Delsarte–Yudin bounds for 105 pure states on ℂP⁴ with the long-range repulsion −r^(3/2)

N = 105 pure states of a system with 5 levels act as classical particles. Unit vectors x and y have the distance r = √(1 − |⟨x,y⟩|²). The energy E sums −r^(3/2) over all 5460 pairs, and E₀ is its minimum.

Bounds are rounded outwards (lower ones down, upper ones up). Gaps come from the printed bounds, and shares of the gap are rounded so that they add up.

With t = |⟨x,y⟩|², a pair has f(t) = −(1 − t)^(3/4). The zonal polynomials of ℂP⁴ are P₁ = (5t − 1)/4, P₂ = (21t² − 12t + 1)/10, P₃ = (84t³ − 84t² + 21t − 1)/20, P₄ = (330t⁴ − 480t³ + 216t² − 32t + 1)/35, … By the addition theorem, each structure factor S_k = 1 + (2/105) Σ_pairs P_k(t) is a sum of squares. For h = Σ c_k P_k,
E = 5512.5 c₀ − 52.5 h(1) + Σ_pairs (f − h) + 52.5 Σ_(k≥1) c_k S_k,
so E₀ ≥ 5512.5 c₀ − 52.5 h(1) if h ≤ f and c₁, c₂, … ≥ 0.

Where should h touch f? The uniform moments are ⟨t^j⟩ = 1/5, 1/15, 1/35, 1/70, … If S₁ to S_m vanished, a particle's 104 partners would have Σ t^j = 105⟨t^j⟩ − 1 = 20, 6, 2, 1/2, … up to j = m. Rule m, the Gauss or Radau quadrature for these sums, puts w partners at each root t of a polynomial. As f's derivatives are nonnegative, its Hermite interpolant there is an h ≤ f. Each has c_k ≥ 0, and proves E₀ ≥ 52.5 Σ w f. The last column is the rule's own 1 + Σ w P_(m+1)(t), which no real configuration can make negative. All entries are calculated from the unrounded t and w.
m | polynomial | t (w) | f(t) | lower bound | S_(m+1)
1 | 26t − 5 | 5/26 (104) | −0.8520 | −4651.9 | −4.5
2 | t(10t − 3) | 0 (37.33), 3/10 (66.67) | −1.000, −0.7653 | −4638.500 | −0.84
3 | 56t² − 22t + 1 | 0.052 (53.49), 0.340 (50.51) | −0.9604, −0.7319 | −4637.855 | 1.7
At m = 4, the rule has a root outside (0, 1). Rule 3 has S₅ = 1.2, S₆ = 0.43, S₇ = 1.3, S₈ = 0.96, S₉ = 0.94, and nothing negative up to k = 16, so by duality those degrees add nothing.

For an explicit h of degree 3, round the nodes to 0.05, 0.05, 0.35, 0.35 (doubled where h is tangent). Calculated unrounded and shown to 7 decimals, f's divided differences are
order 0: −0.9622606, −0.9622606, −0.7239107, −0.7239107
order 1: 0.7596794, 0.7944995, 0.8352816
order 2: 0.1160671, 0.1359402
order 3: 0.0662438
h = −0.9622606 + 0.7596794(t − 0.05) + 0.1160671(t − 0.05)² + 0.0662438(t − 0.05)²(t − 0.35)
= −1.0000124 + 0.7505569t + 0.0862574t² + 0.0662438t³
= −0.8422578 + 0.6569116 P₁ + 0.0726196 P₂ + 0.0157723 P₃.
Here f − h = (t − 0.05)²(t − 0.35)² f⁽⁴⁾(ξ)/24 ≥ 0, h(1) = −0.0969543 and E₀ ≥ −4637.86.

The best of 89 numerical descents has, numerically, 105 inequivalent sites, with t from 1×10⁻⁵ to 0.493. Its verified energy gives −4637.855 ≤ E₀ ≤ −4637.754. Random positions average −4597.89, so the correlation energy (the amount that the upper bound saves) is 39.86. Relative to the correlation energy, the gap is 35% at degree 1, 1.9% at 2 and 0.25% at 3.

Of the remaining gap of 0.101, Σ (f − h) supplies 55.9% (all shares are uncertified, and from unrounded values). Here the trial's pairs are assigned to the relaxed optimum's nearest shell in t:
r | partners, relaxed | partners, trial | share of gap
0.812 | 50.5 | 51.68 | 38.2%
0.973 | 53.5 | 52.32 | 17.7%
The S_k supply 44.1%. Forbidding P_k at degree 3 adds the last column to the relative gap. A 0 means zero within the solvers' tolerance.
k | c_k | relaxed S_k | trial S_k | share of gap | loss
1 | 0.657 | 0 | 4.0×10⁻⁸ | under 0.1% | 1600%
2 | 0.0724 | 0 | 0.00033 | 1.3% | 35%
3 | 0.0156 | 0 | 0.053 | 42.8% | 1.6%

No slack term can exceed the gap, so a ground state has S₁ ≤ 0.101/(52.5c₁) ≤ 0.0030.